A ground-state bootstrap for the frustrated Ising chain in a tilted field

Each site n ∈ ℤ has a spin ½, with Pauli matrices Xₙ, Yₙ, Zₙ, and

H = Σₙ [XₙXₙ₊₁ + 0.5 XₙXₙ₊₂ − 0.75 Zₙ − 0.5 Xₙ].

Without a trial state, bound ⟨Zₙ⟩ and the energy per site, e, in every translation-invariant ground state.

Bounds are rounded outwards (lower ones down, upper ones up). Widths and percentages come from the printed bounds.

A ground state is stationary and no local operator A can lower its energy, so ⟨[H, A]⟩ = 0 and ⟨A†[H, A]⟩ ≥ 0. Here

[H, Xₙ] = 2i(−0.75Yₙ),
[H, Yₙ] = 2i(0.75Xₙ − 0.5Zₙ + Xₙ₋₁Zₙ + ZₙXₙ₊₁ + 0.5Xₙ₋₂Zₙ + 0.5ZₙXₙ₊₂),
[H, Zₙ] = 2i(0.5Yₙ − Xₙ₋₁Yₙ − YₙXₙ₊₁ − 0.5Xₙ₋₂Yₙ − 0.5YₙXₙ₊₂).

A semidefinite program over locally translation-invariant density matrices on four spins gives only ⟨Zₙ⟩ ≥ −1. Each line adds one equation, or the real part of one inequality, rescaled and with its strings translated to the origin. It was picked for its gain and brevity, from up to 12 violated ones tried at that step. Its value at the previous optimum and the program's new bound follow. Any last steps that gained almost nothing are left out.
- A = 3X₁X₂ + iX₁Y₂: ⟨X₁ + 30Z₁ − 4X₁X₂ − 9Z₁Z₂ − 2X₁X₃⟩ ≥ 9 (was −39.00), and now ⟨Zₙ⟩ ≥ −0.021.
- A = 2X₁ + iY₁: ⟨2X₁ + 15Z₁ − 8X₁X₂ − 4X₁X₃⟩ ≥ 12 (was 2.43), and now ⟨Zₙ⟩ ≥ 0.514.
- A = X₁Y₂: ⟨4Z₁ + 3X₁X₂ − 2X₁Z₂ − 3Y₁Y₂ + 2X₁X₂Z₃ + 4X₁Z₂X₃ + 2X₁Z₂X₄⟩ = 0 (was −1.36), and now ⟨Zₙ⟩ ≥ 0.525.

Starting afresh from ⟨Zₙ⟩ ≤ 1:
- A = X₁Y₂: ⟨4Z₁ + 3X₁X₂ − 2X₁Z₂ − 3Y₁Y₂ + 2X₁X₂Z₃ + 4X₁Z₂X₃ + 2X₁Z₂X₄⟩ = 0 (was 4.00), and now ⟨Zₙ⟩ ≤ 0.895.
- A = Y₁: ⟨3X₁ − 2Z₁ + 4X₁Z₂ + 4Z₁X₂ + 2X₁Z₃ + 2Z₁X₃⟩ = 0 (was −1.07), and now ⟨Zₙ⟩ ≤ 0.889.
- A = Z₁Y₂: ⟨2Y₁Y₂ + 3Z₁X₂ − 2Z₁Z₂ − 4X₁Y₂Y₃ + 2X₁Z₂Z₃ − 2Y₁Y₂X₃ + 4Z₁Z₂X₃ + 2Z₁Z₂X₄ − 2X₁Y₃Y₄⟩ = 0 (was 0.63), and now ⟨Zₙ⟩ ≤ 0.884.

Starting afresh from e ≤ 2.081:
- A = 2Y₂ − X₁Y₂ − iX₁Z₂: ⟨60X₁ + 21Z₁ − 64X₁X₂ − 12X₁Z₂ − 6Z₁X₂ − 40X₁X₃ − 8X₁X₄ + 24X₁X₂X₃ + 8X₁X₂X₄⟩ ≥ 20 (was −203.52), and now e ≤ 0.186.
- A = Y₂ − 2iX₁X₂ + X₁Y₂: ⟨16X₁ − 33Z₁ + 12X₁X₂ − 6X₁Z₂ + 12Z₁Z₂ + 8X₁X₃ + 12X₁X₂X₃ + 4X₁X₂X₄⟩ ≤ −12 (was 27.36), and now e ≤ −0.193.
- A = 2X₁ + iY₁: ⟨2X₁ + 15Z₁ − 8X₁X₂ − 4X₁X₃⟩ ≥ 12 (was 1.69), and now e ≤ −0.531.

The state may be averaged over complex conjugation and over the Pauli strings that commute with H, which settles many equations. With the remaining ones that fit the window (for single strings A within it), and the inequalities of all A on k adjacent spins, the bounds are as follows. Widths are those of e, relative to the estimate |e| ≈ 1.01503 from the trial state below.

spins | k | equations | ⟨Zₙ⟩ | e | width / |e| | time
3 | 1 | 1 | 0.520 to 0.992 | −1.107 to −0.783 | 32% | 0.06 s
4 | 2 | 6 | 0.599 to 0.882 | −1.038 to −0.907 | 13% | 0.1 s
5 | 3 | 32 | 0.702 to 0.836 | −1.0277 to −0.985 | 4.2% | 2 s
6 | 3 | 144 | 0.714 to 0.828 | −1.0277 to −0.988 | 3.9% | 33 s

A matrix-product state of bond dimension 32 has ⟨Zₙ⟩ = 0.8053 and proves e ≤ −1.01503. On five spins:

conditions | ⟨Zₙ⟩
equations only | −0.531 to 0.836
equations, k = 1 | 0.547 to 0.836
equations, k = 2 | 0.617 to 0.836
equations, k = 3 | 0.702 to 0.836
e ≤ −1.01503 only | 0.679 to 0.879
equations, k = 3, e ≤ −1.01503 | 0.731 to 0.828

The interval from commutators, of width 0.134, is 1.5 times narrower than the one from the trial energy, of width 0.200. On five spins positivity alone gives e ≥ −1.0281, and commutators raise that to −1.0277, closing about 3% of its gap to −1.01503. Without a trial state, the best bounds are 0.714 ≤ ⟨Zₙ⟩ ≤ 0.828 and −1.0277 ≤ e ≤ −0.988. They come from the first table's row for six spins. The programs' certificates are not printed.